Casimir inequalities for a spin-(½, ½, ½, 3/2) Heisenberg strip with four sites, two triangles and two hexagons per cell

Each cell n ∈ ℤ has spins aₙ, bₙ, cₙ and dₙ of lengths ½, ½, ½ and 3/2 (ħ = 1), and

H = Σₙ [aₙ·bₙ + bₙ·cₙ + aₙ·dₙ + dₙ·cₙ₊₁ + bₙ·aₙ₊₁ + cₙ·bₙ₊₁ + cₙ·aₙ₊₁].

Bound the ground-state energy per cell, e, in exact rationals by adding angular momenta.

Bounds and percentage ranges are rounded outwards (lower ends down, upper ends up), but a fraction's decimal after ≈ is rounded to the nearest. The gap and percentages come from the printed bounds.

Averaged over n, let x = ⟨aₙ·bₙ + bₙ·cₙ⟩/2, y = ⟨aₙ·dₙ + dₙ·cₙ₊₁⟩/2, z = ⟨bₙ·aₙ₊₁ + cₙ·bₙ₊₁⟩/2 and u = ⟨cₙ·aₙ₊₁⟩, so that e = 2x + 2y + 2z + u. A block here is two groups of spins, with one coupling inside each and one between them. The pairs in a group of total length A add up to [A(A + 1) − Σs(s + 1)]/2, and groups of lengths A ≥ B have a scalar product in [−B(A + 1), AB]. A block's lowest level, averaged over its images under the lattice's symmetries, is a linear inequality on the means, and a linear program combines these.

Single bonds give x ≥ −3/4, y ≥ −5/4, z ≥ −3/4 and u ≥ −3/4, so e ≥ −3/2 − 5/2 − 3/2 − 3/4 = −25/4 = −6.25.

Blocks of three spins:
- a₁·(b₁ + d₁) ≥ −½×(2 + 1), so x + y ≥ −3/2 (the last optimum had −2).
- (b₁ + c₁ + a₂)² ≥ 3/4 (spin ½ or more) puts its three pairs' sum at or above (3/4 − 3×3/4)/2, so x + z + u ≥ −3/4 (was −9/4).
- a₂·(b₁ + d₂) ≥ −½×(2 + 1), so y + z ≥ −3/2 (was −2).
Then e = (x + y) + (x + z + u) + (y + z) ≥ −3/2 − 3/4 − 3/2 = −15/4 = −3.75. An optimal point is x = −1/2, y = −1, z = −1/2, u = 1/4. Such blocks of four, five or six gain nothing in x, y, z and u alone.

Bring in the uncoupled p = ⟨bₙ·dₙ + dₙ·bₙ₊₁⟩/2 and q = ⟨cₙ·dₙ₊₁ + dₙ·aₙ₊₂⟩/2, which must cancel in the end:
- a₂·(b₁ + b₂ + d₂) ≥ −½×(5/2 + 1), so x + y + z ≥ −7/4 (was −2).
- With c₁ + b₂ + d₂ of length ½, 3/2 or 5/2, 5 a₂·(c₁ + b₂ + d₂) + c₁·b₂ + c₁·d₂ + b₂·d₂ is at least −15/4 − 9/4 = −6, −25/4 − 3/4 = −7 or −35/4 + 7/4 = −7, so 5x + 5y + z + 5u + p + q ≥ −7.
- With c₁ + b₂ of length 0 or 1, −2 d₂·(c₁ + b₂) + 3 c₁·b₂ is at least 0 − 9/4 = −9/4 or −3 + 3/4 = −9/4, so 3z − 2p − 2q ≥ −9/4.
Then e = (x + y + z) + (2/15)(5x + 5y + z + 5u + p + q) + (1/3)(x + z + u) + (1/3)(y + z) + (1/15)(3z − 2p − 2q) ≥ −7/4 − 14/15 − 1/4 − 1/2 − 3/20 = −43/12 ≈ −3.5833. An optimal point is x = −1/4, y = −13/12, z = −5/12, u = −1/12, p = 1/12, q = 5/12.

Bring in the uncoupled r = ⟨bₙ·bₙ₊₁⟩ and t = ⟨bₙ·dₙ₊₁ + dₙ·bₙ₊₂⟩/2, which must cancel in the end:
- With b₁ + c₁ + b₂ + d₂ of length 0, 1, 2 or 3, 6 a₂·(b₁ + c₁ + b₂ + d₂) + b₁·c₁ + b₁·b₂ + b₁·d₂ + c₁·b₂ + c₁·d₂ + b₂·d₂ is at least 0 − 3 = −3, −6 − 2 = −8, −9 + 0 = −9 or −12 + 3 = −9, so 7x + 6y + 7z + 6u + p + q + r + t ≥ −9.
- With b₁ + c₁ + b₂ of length ½ or 3/2, −d₂·(b₁ + c₁ + b₂) + b₁·c₁ + b₁·b₂ + c₁·b₂ is at least −3/4 − 3/4 = −3/2 or −9/4 + 3/4 = −3/2, so x + z − p − q + r − t ≥ −3/2.
- b₁·b₂ ≤ ½×½, so r ≤ 1/4.
Then e = (1/3)(x + y) + (1/3)(x + y + z) + (1/6)(7x + 6y + 7z + 6u + p + q + r + t) + (1/6)(x + z − p − q + r − t) + (1/3)(y + z) − (1/3)r ≥ −1/2 − 7/12 − 3/2 − 1/4 − 1/2 − 1/12 = −41/12 ≈ −3.4167. An optimal point is x = −1/4, y = −5/4, z = −1/4, u = 1/12, p = 3/4, q = −1/4, r = 1/4, t = 3/4.

All two-group blocks of up to six among seven consecutive spins (ordered a₁, b₁, c₁, d₁, a₂, …), with 15 unknowns, give e ≥ −3.4095 from 13 inequalities, a separate certificate that is not printed. The uncoupled p, q, r and t were picked with hindsight, by trying subsets of the means in this program's certificate.

From above, take products of blocks in which two groups at full length are coupled to their least total spin. The projection theorem gives the moments, and a bond between blocks has their product. Periods of 1 and 2 cells were searched.
- Single spins, repeated every cell: point a₁, c₁ up and b₁, d₁ down. Then x = −1/4, y = −3/4, z = −1/4 and u = 1/4, so e ≤ −9/4 = −2.25.
- Pairs, repeated every cell: couple d₁ with c₂ to total spin 1, pointing down, so that ⟨d₁·c₂⟩ = −5/4, ⟨dᶻ₁⟩ = −5/4 and ⟨cᶻ₂⟩ = 1/4; point a₁ up and b₁ down. Then x = (−1/4 − 1/8)/2 = −3/16, y = (−5/8 − 5/4)/2 = −15/16, z = (−1/4 − 1/8)/2 = −3/16 and u = 1/8, so e ≤ −5/2 = −2.5.
- Up to four spins, repeated every cell: couple b₁ + d₁ (spin 2) with a₁ + c₂ (spin 1) to total spin 1, pointing up, so that, for example, ⟨a₁·b₁⟩ = −3/8, ⟨a₁·d₁⟩ = −9/8, ⟨bᶻ₁⟩ = 3/8, ⟨dᶻ₁⟩ = 9/8 and ⟨aᶻ₁⟩ = −1/4. Then x = (−3/8 − 3/32)/2 = −15/64, y = −9/8, z = −3/32 and u = 1/16, so e ≤ −91/32 ≈ −2.8438.

Numerically, weighted clusters of 11 spins certify e ≥ −3.291 (0.4 s for the best cluster tried), and a matrix-product state of bond dimension 32 certifies e ≤ −3.226 (0.9 s). The gap between the rational bounds −3.4095 (from all two-group blocks) and −91/32 is 0.566, about 18% of |e| ≈ 3.226. By the numerical bounds, the rational lower bound's own error is 20 to 33% of that gap.

The matrix-product state has x = −0.2646, y = −1.1330, z = −0.2582, u = 0.0847, p = 0.6080, q = −0.3049, r = 0.2237 and t = 0.5955 (uncertified). Its excess over −41/12, which includes its own error, is the sum of each inequality's slack times its multiplier:

inequality | slack | multiplier | product
x + y ≥ −3/2 | 0.1024 | 1/3 | 0.0341
x + y + z ≥ −7/4 | 0.0942 | 1/3 | 0.0314
7x + 6y + 7z + 6u + p + q + r + t ≥ −9 | 0.1729 | 1/6 | 0.0288
x + z − p − q + r − t ≥ −3/2 | 0.3023 | 1/6 | 0.0504
y + z ≥ −3/2 | 0.1088 | 1/3 | 0.0363
r ≤ 1/4 | 0.0263 | 1/3 | 0.0088

These products, from the rounded means, add up to 0.1898.